Grand potential of free fermions on the face-centred cubic lattice at T = 1

The infinite face-centred cubic lattice has a site at each integer (r₁,r₂,r₃). Bonds join sites that differ by (1,0,0), (0,1,0), (0,0,1), (1,−1,0), (1,0,−1) or (0,1,−1). Spinless fermions hop with the one-particle matrix h, whose elements are −1 on every bond, with site energies 1 measured from the chemical potential. With Boltzmann's constant 1, bound W = 1/2 − T ln 2 − Ω, where Ω is the grand potential per site.

Bounds are rounded outwards (lower ones down, upper ones up), and the gaps between them come from the printed numbers.

Over h's eigenvalues ε, Ω = ⟨ε⟩/2 − T⟨ln 2cosh(ε/2T)⟩. So W is the mean of g(x) = ln cosh((1/2)√x) over the spectrum of x = h². As a sum of T ln(1 + x/ν²) over Matsubara frequencies ν, g has derivatives of alternating sign. The largest absolute row sum of h is 13, so x ≤ 169.

Summing the squares in a row of hᵏ gives the diagonal of h²ᵏ.
h²: 13×1² = 13; h⁴: 13² + 6×4² + 36×2² + 12×1² = 421; h⁶: 12×36² + 30×12² + 11² + 36×9² + 8×6² + 48×3² + 12×1² = 23641.

For k = 0, 1, …, the moments mₖ = ⟨xᵏ⟩ begin 1, 13, 421, 23641, 1788949, 155195953, 14422064449, 1397413862053. The means of (169 − x)xᵏ begin 156, 1776, 47508, 2206380, 147136428, 11806051608.

A Gauss, Radau or Lobatto rule replaces the spectrum by a few weighted nodes with the same moments up to order K, fixing none, one or both ends of x's range as nodes. The others are the roots of a polynomial that is orthogonal under the weight which vanishes at those ends. The rule integrates a Hermite interpolant of g, whose remainder has one sign, so rules with a node at 0 give lower bounds and the others upper bounds.
K = 1: Lobatto gives (12/13) g(0) + (1/13) g(169), so W ≥ 0.446.
   Gauss gives g(13), so W ≤ 1.137.
K = 2: Radau gives (252/421) g(0) + (169/421) g(421/13), so W ≥ 0.865.
   Radau gives (676/683) g(148/13) + (7/683) g(169) ≈ 1.017 + 0.060, so W ≤ 1.077.
K = 3: Lobatto gives 0.5302 g(0) + 0.46673 g(107/4) + 0.003047 g(169) ≈ 0 + 0.8861 + 0.0177, so W ≥ 0.903.
   Gauss, from the roots of 21x² − 1514x + 10841, gives 0.91178 g(8.0620) + 0.088223 g(64.033) ≈ 0.7142 + 0.2919, so W ≤ 1.007.
K = 4: Radau, from the roots of 10841x² − 1108623x + 16187554, gives 0.3916 g(0) + 0.5746 g(17.65) + 0.03381 g(84.62) ≈ 0 + 0.817 + 0.132, so W ≥ 0.949.
   Radau, from the roots of 29563x² − 1804313x + 11538339, gives 0.8789 g(7.258) + 0.1201 g(53.77) + 0.0009589 g(169) ≈ 0.632 + 0.357 + 0.006, so W ≤ 0.995.
K = 5: Lobatto, from the roots of x² − 94.187x + 1277.2, gives 0.36819 g(0) + 0.58942 g(16.424) + 0.042140 g(77.763) + 0.00025143 g(169) ≈ 0 + 0.796 + 0.157 + 0.001, so W ≥ 0.954.
   Gauss, from the roots of 528293x³ − 67244859x² + 1741973162x − 6824940280, gives 0.7161 g(4.760) + 0.2629 g(29.03) + 0.02096 g(93.50) ≈ 0.3614 + 0.5272 + 0.0868, so W ≤ 0.976.

Gaps are relative to the last row's midpoint, W ≈ 0.966, and some odd K are skipped.
K | W ≥ | W ≤ | gap/W
6 | 0.961 | 0.973 | 1.2%
7 | 0.9626 | 0.9682 | 0.58%
8 | 0.9648 | 0.9677 | 0.30%
10 | 0.96582 | 0.96658 | 0.079%
12 | 0.96603 | 0.96625 | 0.023%
14 | 0.966099 | 0.966159 | 0.0062%
These rules and 14 exact moments took 0.2 s. The high-temperature series begins with about 1.625 − 2.193 + 8.209 − 47.14 ≈ −39.50, with growing terms. At K = 8, knowing only x ≤ 338 gives W ≤ 0.9680, and having no ceiling W ≤ 0.9682, which multiply the gap by 1.1 and 1.2.

Now reverse the hopping's sign on the (1,0,0) and (0,1,−1) bonds.
h²: 13×1² = 13; h⁴: 13² + 12×6² + 6×4² + 24×2² + 12×1² = 805; h⁶: 85² + 12×60² + 6×36² + 24×24² + 12×15² + 24×9² + 8×6² + 48×3² + 12×1² = 77401.
The moments become 1, 13, 805, 77401, 8729365, 1073320753, …, first differing at m₂. With the same K for both models, it takes K = 3 to prove that this raises Ω, by W ≤ 0.875 against the old bound, W ≥ 0.903.